Cutting planes from counting electrons and coupling spins: the π and unpaired electrons of O=CH···F···OCHO with F 1.56 Å from C2 and 1.92 Å from O5

The reacting complex O=CH···F···OCHO, with F 1.56 Å from C2 and 1.92 Å from O5, in a straight line. It lies in the xy plane. Bond lengths in Å: C2–O3, C6–O7 1.19. We keep 9 electrons in 7 localized ROHF/6-31G orbitals of the doublet, and freeze the other 38. Filled in the mean field: 1 = pz(F), 2 = πz(C2–O3), 3 = pz(O5), 4 = πz(C6–O7). Half filled: 5 = p(O5). Empty: 6 = πz*(C2–O3), 7 = πz*(C6–O7).

H = Σ h_pq E_pq + ½ Σ (pq|rs)(E_pq E_rs − δ_qr E_ps), where E_pq = a_p†a_q + b_p†b_q, and a and b annihilate up and down electrons. Our bounds are for this finite model, defined by these rounded integrals, with h_pq = h_qp, (pq|rs) = (qp|rs) = (rs|pq) and all others zero. Repulsion integrals under 2 were replaced by their mean field. All energies are in millihartree.
h11 = −3175, h22 = −2296, h33 = −3279, h44 = −2538, h55 = −3321, h66 = −2022, h77 = −2305, h12 = −27, h13 = −15, h14 = −1, h16 = 119, h17 = −3, h23 = 1, h26 = −60, h34 = −62, h36 = −5, h37 = 196, h47 = −66, h67 = 4
(11|11) = 877, (11|22) = 245, (11|33) = 255, (11|44) = 184, (11|55) = 284, (11|66) = 299, (11|77) = 192, (22|22) = 585, (22|33) = 130, (22|44) = 111, (22|55) = 138, (22|66) = 531, (22|77) = 111, (33|33) = 727, (33|44) = 273, (33|55) = 678, (33|66) = 142, (33|77) = 371, (44|44) = 595, (44|55) = 262, (44|66) = 122, (44|77) = 512, (55|55) = 778, (55|66) = 153, (55|77) = 350, (66|66) = 557, (66|77) = 122, (77|77) = 544
(12|12) = 3, (15|15) = 2, (16|16) = 21, (26|26) = 166, (34|34) = 9, (35|35) = 36, (37|37) = 59, (47|47) = 151, (57|57) = 4
(11|12) = −4, (11|13) = −3, (11|16) = −95, (11|17) = 8, (11|26) = 47, (11|37) = −20, (11|47) = 3, (22|12) = −10, (22|16) = 34, (22|26) = −96, (22|36) = −3, (22|37) = −6, (33|13) = −2, (33|16) = −17, (33|26) = 12, (33|36) = 6, (33|37) = −123, (33|47) = 58, (33|67) = −2, (44|16) = −9, (44|17) = −3, (44|26) = 13, (44|34) = −14, (44|37) = 61, (44|47) = −102, (55|16) = −21, (55|26) = 14, (55|34) = −2, (55|36) = 5, (55|37) = −116, (55|47) = 52, (55|67) = −2, (66|12) = 2, (66|16) = 31, (66|17) = 2, (66|26) = 3, (66|36) = −3, (66|37) = −6, (66|47) = −2, (77|16) = −10, (77|17) = −3, (77|26) = 12, (77|34) = 10, (77|36) = 2, (77|37) = 45, (77|47) = 14
(12|16) = 2, (12|26) = 19, (16|26) = −4, (16|37) = 2, (34|37) = 8, (34|47) = 34, (35|57) = −11, (37|47) = −5

How far can a lower bound on the energy E of the lowest doublet be raised by linear inequalities that can be derived by hand, with no new matrix conditions? The variational 2-RDM (two-electron reduced density matrix) lower bound, or bootstrap, is a semidefinite program. Its unknowns are the one- and two-body moments (expectation values), and it minimizes ⟨H⟩ under conditions that the true state meets. The moments that it finds, the minimizer, need not be those of any state. They can be taken real, and averaged over spin rotations and the changes of orbitals' signs that leave H unchanged. For an open shell, averaging over rotations makes the program smaller but the bound weaker. We start with the sum rules ⟨N⟩ = 9, ⟨E_pq N⟩ = 9⟨E_pq⟩ and ⟨S²⟩ = ¾, and with ⟨O†O⟩ ≥ 0 for every O that removes two electrons (the P condition), adds two (Q) or moves one (G). At each step we try several further conditions, and keep the cheapest that gains at least two thirds as much as the best.

For orbital 1, say, n1 = E11, m1 = 2 − n1, q1 = n1 − 1, S1 is its spin, and z1, s1 and d1 project on zero, single and double occupation. A configuration lists the number of electrons in each orbital. The upper bound comes from a truncated configuration-interaction (CI) trial state, here CI in the configurations 2222100, 2022120, 2220102, 2221101, 2122110, 2202102, 2020122, 2212101, 2211102, 1122120, 2021121 and 0222120, at −15721.553. Its main configurations, with their weights rounded down, are 2222100 92.6%, 2022120 3.7%, 2220102 2.6%, 2221101 0.27%, 2122110 0.20%, 2202102 0.13%. We build several such states with the help of full CI, which is affordable here, and pick one with a small error. Full CI also guides the search, by showing how much is left to gain. Numbers are computed in floating point unless they are called proved. Proved bounds are rounded outwards. Unproved energies and gains can be off by 1 in their last digit, as we round them so that they add up. Working uses the printed numbers, an expectation value given without working uses the unrounded moments, and a 0 may be a small number rounded.

Step 1. P, Q and G give −15725.279, which leaves a gap of 3.726. We show a few of the moments, rounded, in units of 10⁻⁴. We mostly pick ones that differ a lot from the trial state's, or that a test below depends on.
moment | meaning | trial state | minimizer
d7 | πz*(C6–O7) doubly occupied | 300 | 348
q5 | excess electrons in p(O5) | 0 | 360
s5 | p(O5) singly occupied | 10000 | 9639
m2q5 | holes in πz(C2–O3) times excess electrons in p(O5) | 0 | −97
n6n7 | electrons in πz*(C2–O3) times electrons in πz*(C6–O7) | 44 | 249
S3·S7 | spin correlation of pz(O5) and πz*(C6–O7) | 2 | −39
E73 | an electron from pz(O5) to πz*(C6–O7) | 57 | 361
Against the trial state, the minimizer changes the terms of H that move no electrons by +11.17. Among the others, it saves most on moving an electron from pz(O5) to πz*(C6–O7) (−7.24), then a pair from pz(O5) to πz*(C6–O7) (−3.97).

To find the numbered tests, we scan thousands of simple inequalities at the minimizer, and pick a few that it breaks, favouring short ones with a large estimated gain.

(1) An orbital that is empty or doubly occupied acts as a spin ½ (Anderson's pseudospin), which adding a pair flips. W = ¼[(n2 − 1)(n5 − 1) − (E25² + E52²)] is a product of the pseudospins of πz(C2–O3) and p(O5). It is ¼ or −¾ if neither is singly occupied, and otherwise 0. So W ≤ ¼(1 − s5).
⟨¼(1 − s5) − W⟩ = ⟨¼ − ¼ q5 − ¼ s5 + ¼ m2q5 + ½ E52²⟩ = 2500 − ¼(360) − ¼(9639) + ¼(−97) + ½(0) = −24, which is impossible. The trial state gives 0.

(2) The spin of πz*(C6–O7) can't pair fully with pz(O5) and πz(C6–O7) at once. They have spin j ≤ 1, and its product with a spin ½ is at least −(j + 1)/2. So S7·(S3 + S4) ≥ −s7.
⟨s7 + S3·S7 + S4·S7⟩ = 47 + (−39) + (−16) = −8, which is impossible. The trial state gives 17. Mixing in 8/25 ≈ 32% of the trial state would repair it, so alone it can close at most that much of the gap.

(3) An odd number of electrons in πz(C2–O3), πz*(C2–O3) and πz*(C6–O7) leaves a net spin. With Y = m2 − n6 + n7 − 1 and T = S2 + S6 − S7, Y + 2Tz is odd, so its square is at least 1, and averaging over rotations gives 3Y² + 4T² ≥ 3.
⟨Y²⟩ = ⟨1 − m2 + 3 n6 − n7 + 2 z2 + 2 d6 + 2 d7 − 2 m2n6 + 2 m2n7 − 2 n6n7⟩ = 10000 − 818 + 3(833) − 743 + 2(396) + 2(399) + 2(348) − 2(1611) + 2(128) − 2(249) = 9760
⟨T²⟩ = ⟨¾ s2 + ¾ s6 + ¾ s7 + 2 S2·S6 − 2 S2·S7 − 2 S6·S7⟩ = ¾(27) + ¾(35) + ¾(47) + 2(−18) − 2(0) − 2(3) ≈ 40
⟨3Y² + 4T² − 3⟩ = 3(9760) + 4(40) − 30000 = −560, which is impossible. The trial state gives 52.

A condition's cost is its number of Lagrange multipliers: one for an equation or inequality, and r(r + 1)/2 for each spin block with r rows, which makes 3724 for P, Q and G. Its gain is the rise in the bound when we add it and solve again.
condition | cost | gain
(1) alone | 1 | 0.005
(2) alone | 1 | 0.019
(3) alone | 1 | 0.265
(1), (2) and (3) | 3 | 0.302
(1) for every choice of orbitals | 42 | 0.005
(2) for every choice of orbitals | 105 | 0.021
(3) for every choice of orbitals | 105 | 0.266
We keep (3) alone, and the gap falls to 3.461.

Step 2.
moment | meaning | trial state | minimizer
d7 | πz*(C6–O7) doubly occupied | 300 | 343
s5 | p(O5) singly occupied | 10000 | 9623
m3n7 | holes in pz(O5) times electrons in πz*(C6–O7) | 75 | 514
S5·S7 | spin correlation of p(O5) and πz*(C6–O7) | −1 | 49
E73 | an electron from pz(O5) to πz*(C6–O7) | 57 | 369

(4) An odd number of electrons in pz(O5), πz(C6–O7) and πz*(C6–O7) leaves a net spin. With Y = m3 + m4 − n7 − 1 and T = S3 + S4 + S7, Y + 2Tz is odd, so 3Y² + 4T² ≥ 3.
⟨Y²⟩ = ⟨1 − m3 − m4 + 3 n7 + 2 z3 + 2 z4 + 2 d7 + 2 m3m4 − 2 m3n7 − 2 m4n7⟩ = 10000 − 419 − 700 + 3(735) + 2(59) + 2(296) + 2(343) + 2(344) − 2(514) − 2(1272) = 9598
⟨T²⟩ = ⟨¾ s3 + ¾ s4 + ¾ s7 + 2 S3·S4 + 2 S3·S7 + 2 S4·S7⟩ = ¾(301) + ¾(109) + ¾(48) + 2(−17) + 2(−42) + 2(−16) = 193.5
⟨3Y² + 4T² − 3⟩ = 3(9598) + 4(193.5) − 30000 = −432, which is impossible. The trial state gives 64.

(5) The spin of p(O5) can couple to πz*(C6–O7) only while that holds one electron, and S5·S7 is −¾ in a singlet and ¼ in a triplet. So S5·S7 ≤ ¼ s7.
⟨¼ s7 − S5·S7⟩ = ¼(48) − 49 = −37, which is impossible. The trial state gives 10.3. So alone it can close at most 37/47.3 ≈ 78% of the gap.

(6) W = 3 S3·S7 − S5·S7 vanishes unless πz*(C6–O7) has an unpaired electron. If only orbital 3 has one too, W ≥ −9/4, and if only 5 has, W ≥ −¼. If both have, W is ½ in the quartet and −½ ± ½√13 in the doublets. So, rounding down, W ≥ −(19/8) s7.
⟨(19/8) s7 + 3 S3·S7 − S5·S7⟩ = (19/8)(48) + 3(−42) − 49 = −61, which is impossible. The trial state gives 92. So alone it can close at most 61/153 ≈ 40% of the gap.

condition | cost | gain
(4) alone | 1 | 0.142
(5) alone | 1 | 0.007
(6) alone | 1 | 0.018
(2) alone | 1 | 0.032
(4) for every choice of orbitals | 35 | 0.145
(5) for every choice of orbitals | 42 | 0.009
(2) for every choice of orbitals | 105 | 0.032
(6) for every choice of orbitals | 210 | 0.022
We keep (4) alone, and the gap falls to 3.319.

Step 3. The unit is now 10⁻⁵.
moment | meaning | trial state | minimizer
s5 | p(O5) singly occupied | 100000 | 96617
m3m4 | holes in pz(O5) times holes in πz(C6–O7) | 61 | 3590
m4q5 | holes in πz(C6–O7) times excess electrons in p(O5) | 0 | 3338
n6n7 | electrons in πz*(C2–O3) times electrons in πz*(C6–O7) | 444 | 3058
E73 | an electron from pz(O5) to πz*(C6–O7) | 565 | 3329

(7) Let F be the part of H on pz(O5), πz(C6–O7) and πz*(C6–O7), with the mean field of electrons outside (2 in orbital 1, 2 in orbital 2, 1 in orbital 5), which makes h33 = −1849, h44 = −1686, h77 = −1351, h34 = −64, h37 = 33.5 and h47 = −8.
Diagonalizing it for each number of electrons and spin that can occur there, and rounding down to eighths, shows that F is at least: (0, 0) 0, (1, ½) −1872.75, (2, 0) −3313.625, (2, 1) −3280.625, (3, ½) −4235.875, (3, 3/2) −3949, (4, 0) −4702.5, (4, 1) −4450.75, (5, ½) −4472.125, (6, 0) −3720.
With X = n3 + n4 + n7 − 4 and T = S3 + S4 + S7, it follows that F ≥ L = −4702.5 − 214 X + 240 X² + 16 T². This is a subsystem constraint.
As plain numbers, the minimizer has ⟨F⟩ = −4686.394, ⟨X⟩ = −0.0344, ⟨X²⟩ = 0.03925 and ⟨T²⟩ = 0.02216, so ⟨F − L⟩ = −4686.394 + 4702.5 + 214(−0.0344) − 240(0.03925) − 16(0.02216) ≈ −1.03, which is impossible. The trial state gives 0.48. So alone it can close at most 1.03/1.51 ≈ 68% of the gap.

(8) An odd number of electrons in pz(F), πz(C2–O3), πz*(C2–O3) and πz*(C6–O7) leaves a net spin. With Y = m1 + m2 − n6 + n7 − 1 and T = S1 + S2 + S6 + S7, Y + 2Tz is odd, so 3Y² + 4T² ≥ 3.
⟨Y²⟩ = ⟨1 − m1 − m2 + 3 n6 − n7 + 2 z1 + 2 z2 + 2 d6 + 2 d7 + 2 m1m2 − 2 m1n6 + 2 m1n7 − 2 m2n6 + 2 m2n7 − 2 n6n7⟩ = 100000 − 81 − 8209 + 3(8349) − 7273 + 2(16) + 2(3963) + 2(4002) + 2(3403) + 2(46) − 2(141) + 2(16) − 2(16165) + 2(2668) − 2(3058) = 98984
⟨T²⟩ = ⟨¾ s1 + ¾ s2 + ¾ s6 + ¾ s7 + 2 S1·S2 + 2 S1·S6 + 2 S1·S7 + 2 S2·S6 + 2 S2·S7 + 2 S6·S7⟩ = ¾(49) + ¾(283) + ¾(346) + ¾(467) + 2(−22) + 2(−10) + 2(0) + 2(−185) + 2(−15) + 2(−63) ≈ 269
⟨3Y² + 4T² − 3⟩ = 3(98984) + 4(269) − 300000 = −1972, which is impossible. The trial state gives 0.

(9) X = 2 q5 + n7 − m3 − m4 takes integer values, so X² ≥ X.
⟨X⟩ = ⟨2 q5 + n7 − m3 − m4⟩ = 2(3380) + 7273 − 3942 − 6771 = 3320
⟨X²⟩ = ⟨4 + m3 + m4 + n7 + 2 z3 + 2 z4 − 4 s5 + 2 d7 + 2 m3m4 − 4 m3q5 − 2 m3n7 − 4 m4q5 − 2 m4n7 + 4 q5n7⟩ = 400000 + 3942 + 6771 + 7273 + 2(526) + 2(2937) − 4(96617) + 2(3403) + 2(3590) − 4(3310) − 2(4920) − 4(3338) − 2(12566) + 4(3033) = 2998
⟨½X(X − 1)⟩ = ½(2998) − ½(3320) = −161, which is impossible. The trial state gives 0.

condition | cost | gain
(7) alone | 1 | 0.057
(8) alone | 1 | 0.072
(9) alone | 1 | 0.026
(2) alone | 1 | 0.000
(7), (8) and (9) | 3 | 0.126
(2) for every choice of orbitals | 105 | 0.000
We keep (7), (8) and (9), and the gap falls to 3.193.

In one more step we solve with 4 conditions, but the one that we would keep narrows the gap by under 1%. We stop without it.

Erdahl's T1 condition is ⟨O†O + OO†⟩ ≥ 0 for any sum O of products of three annihilators. The three-body terms cancel. T2 is like T1, but for products of a creator followed by two annihilators. T2′ extends T2 by letting each of its two squares add its own single annihilators, on any of the same orbitals, to O.
These three additions cost 5, and close 14% of the gap. Leaving out each addition in turn would lose 0.035, 0.205 and 0.126. For comparison, P, Q and G would leave 1.443 with all of T1 at a cost of 6958, or 0.439 with all of T2′ at a cost of 74781. On top of all of T2′, our inequalities would add next to nothing.

For the member of the multiplet with Sz = S, which S₊ annihilates, instead of the average over rotations, P, Q and G alone would cost 10675 and leave an energy gap of 1.486.

For the conditions that we kept, the Lagrange multipliers write H as a constant plus terms with nonnegative expectation values (a sum-of-squares certificate, too long to print). Rounding them and the trial state, checking in exact arithmetic and rounding the result outwards proves −15724.746 ≤ E ≤ −15721.553.
Evaluating the certificate in the trial state shows where the remaining gap is, rounded so as to add up: 0.504 in P, 1.130 in Q, 1.431 in G, 0.026 in (3), 0.055 in (4) and 0.047 in (7), (8) and (9). Full CI gives −15721.958, so 0.405 of the gap is the trial state's own error.